Pairing of 12 active neutrons in the orbits above ²⁰⁸Pb: quasi-spin bounds

Above a frozen core, the model keeps three levels (g9/2, i11/2, j15/2) at ε = 0, 0.8, 1.4 MeV, with room for 5, 6, 8 time-reversed pairs. Of the 12 neutrons, one in i11/2 and one in j15/2 stay unpaired (seniority 2), and their fixed energy 2.2 is left out. With p_j pairs in level j, and S₊ = Σ S_j₊ creating a pair in any state,
H = 1.6 p₂ + 2.8 p₃ − G S₊S₋, G = 0.08 MeV.
Bound the lowest energy E in this sector.

Bounds are rounded outwards (lower ones down, upper ones up), and the terms that go into them to the safe side. Gaps come from the printed numbers, unless stated otherwise.

Blocking leaves Ω = 5, 5, 7 places for 5 pairs. The levels are quasi-spins 5/2, 5/2, 7/2, with S_j₊S_j₋ = p_j(Ω_j − p_j + 1). The Fermi sea p = (5, 0, 0) gives E ≤ 0 − 0.08·(5·1) = −0.4. The total quasi-spin is ≤ 17/2, so its Casimir gives S₊S₋ ≤ 5·13 = 65 and E ≥ 0 − 0.08·65 = −5.2. The state φ that attains 65 fills each level to 5/17, and has energy (5/17)·27.6 − 5.2 ≤ 2.918.

Pair vibrations (RPA). Close the lowest level, with five pairs and energy 0. Let b = S_j₋/√Ω_j above and S_j₊/√Ω_j below. Then b†b is at most the number of excitations and [b, b†] ≤ 1, so Bogoliubov's sum of squares for true bosons, if stable, still bounds H from below. Give the bosons the coupling 0.062, and bound the other 0.018 of G by the Casimir. The modes solve
5/z + 5/(1.6 − z) + 7/(2.8 − z) = 1/0.062.
At z = 0.6691 the left side is at most 7.4728 + 5.3712 + 3.2850 < 1/0.062, so this chemical potential is stable, and the root below that is ≤ 0.6691. Its shift from the closed level gives the zero-point energy, so E ≥ 0 − (0.6691 − 0) − 0.018·65 ≥ −1.840.

Barta. No off-diagonal element of H is positive, so E is at least the least local energy Hψ/ψ of any ψ > 0. With the amplitude Π x_j^p_j on each placement of the 5 pairs, Hψ/ψ = Σ 2ε_j p_j − G[5 + (Σ p_j/x_j)(Σ (Ω_j − p_j) x_j)]. For x = 1, 0.28, 0.18, the five lowest of the 21 fillings p and the highest are
(5, 0, 0): 0 − 0.08·(5 + 5·2.66) ≥ −1.464
(0, 0, 5): 14 − 0.08·(5 + 27.7778·6.76) ≥ −1.423
(0, 1, 4): 12.8 − 0.08·(5 + 25.7937·6.66) ≥ −1.343
(0, 5, 0): 8 − 0.08·(5 + 17.8572·6.26) ≥ −1.343
(0, 4, 1): 9.2 − 0.08·(5 + 19.8413·6.36) ≥ −1.296
(2, 0, 3): 8.4 − 0.08·(5 + 18.6667·5.12) ≥ 0.354
So E ≥ −1.464.

Two-level pieces. Write H as a sum of two pieces, each with one step of the spectrum and a share of G, so that E is at least the sum of their minima. With q pairs above level k, a piece is tridiagonal in q, for two quasi-spins that Perron–Frobenius makes maximal.
k | piece | quasi-spins | q | lowest ≥
1 | 1.6 q − 0.0712 S₊S₋ | 5/2, 6 | 0 to 5 | −0.9531
2 | 1.2 q − 0.0088 S₊S₋ | 5, 7/2 | 0 to 5 | −0.2781
Piece 1 has diagonal (−0.356, 0.176, 0.9928, 2.0944, 3.4808, 5.152) and off-diagonal −0.0712·(√60, √176, √270, √288, √200). Shifted by 0.9531, its pivots are 0.597, 0.620, 0.506, 0.343, 0.179, 0.43 > 0.
Piece 2 has diagonal (−0.264, 0.892, 2.0832, 3.3096, 4.5712, 5.868) and off-diagonal −0.0088·(√210, √336, √360, √288, √150). Shifted by 0.2781, its pivots are 0.0141, 0.0167, 0.807, 3.55, 4.84, 6.1 > 0.
Summing both, E ≥ −1.232.

Cauchy–Schwarz. With weights w = 0.462, 0.312, 0.226 of sum 1, S₊S₋ ≤ Σ S_j₊S_j₋/w_j, so H ≥ Σ f_j(p_j) with convex f_j:
f₁ = −(0.08/0.462) p(6 − p), increments −0.866, −0.519, −0.173, 0.173, 0.519
f₂ = 1.6 p − (0.08/0.312) p(6 − p), increments 0.318, 0.831, 1.344, 1.856, 2.369
f₃ = 2.8 p − (0.08/0.226) p(8 − p), increments 0.322, 1.030, 1.738, 2.446, 3.154, 3.862, 4.570
The 5 smallest increments end at 0.318 (next: 0.322) and give p = (4, 1, 0), so E ≥ −1.3853 + 0.3179 + 0 ≥ −1.068.

The projected BCS state (S₁₊ + 0.14 S₂₊ + 0.078 S₃₊)⁵|blocked⟩/5! has a squared norm of about 1.79, the t⁵ coefficient of (1 + t)⁵ (1 + 0.0196 t)⁵ (1 + 0.006084 t)⁷. It has ⟨p⟩ ≈ 4.50, 0.343, 0.153 and, from unrounded values, Σ 2ε_j⟨p_j⟩ ≤ 0.97553 and ⟨S₊S₋⟩ ≥ 22.51862, so E ≤ 0.97553 − 0.08·22.51862 ≤ −0.8259. Barta's least and greatest local energies Hψ/ψ for a converged ψ > 0 (21 components, 10 ms) give −0.8488 ≤ E ≤ −0.8487, with ⟨p⟩ ≈ 4.48, 0.364, 0.158. That upper bound is a gain of 0.4487 MeV on the sea, of which this projected state misses 5.1%.

The column G = 0.08 gives the gap from each lower bound above to −0.8487, as a share of that gain. The other two use their own gains, and retuned, unrounded bounds.
method | G = 0.02 | G = 0.08 | G = 0.32 | time
Casimir | 9013% | 970% | 60% | <1 ms
bosons | 3.0% | 221% | 32% | 40 ms
Barta | 353% | 137% | 2.9% | 30 ms
two-level pieces | 41% | 85% | 2.3% | 20 ms
Cauchy–Schwarz | 0.15% | 49% | 22% | 30 ms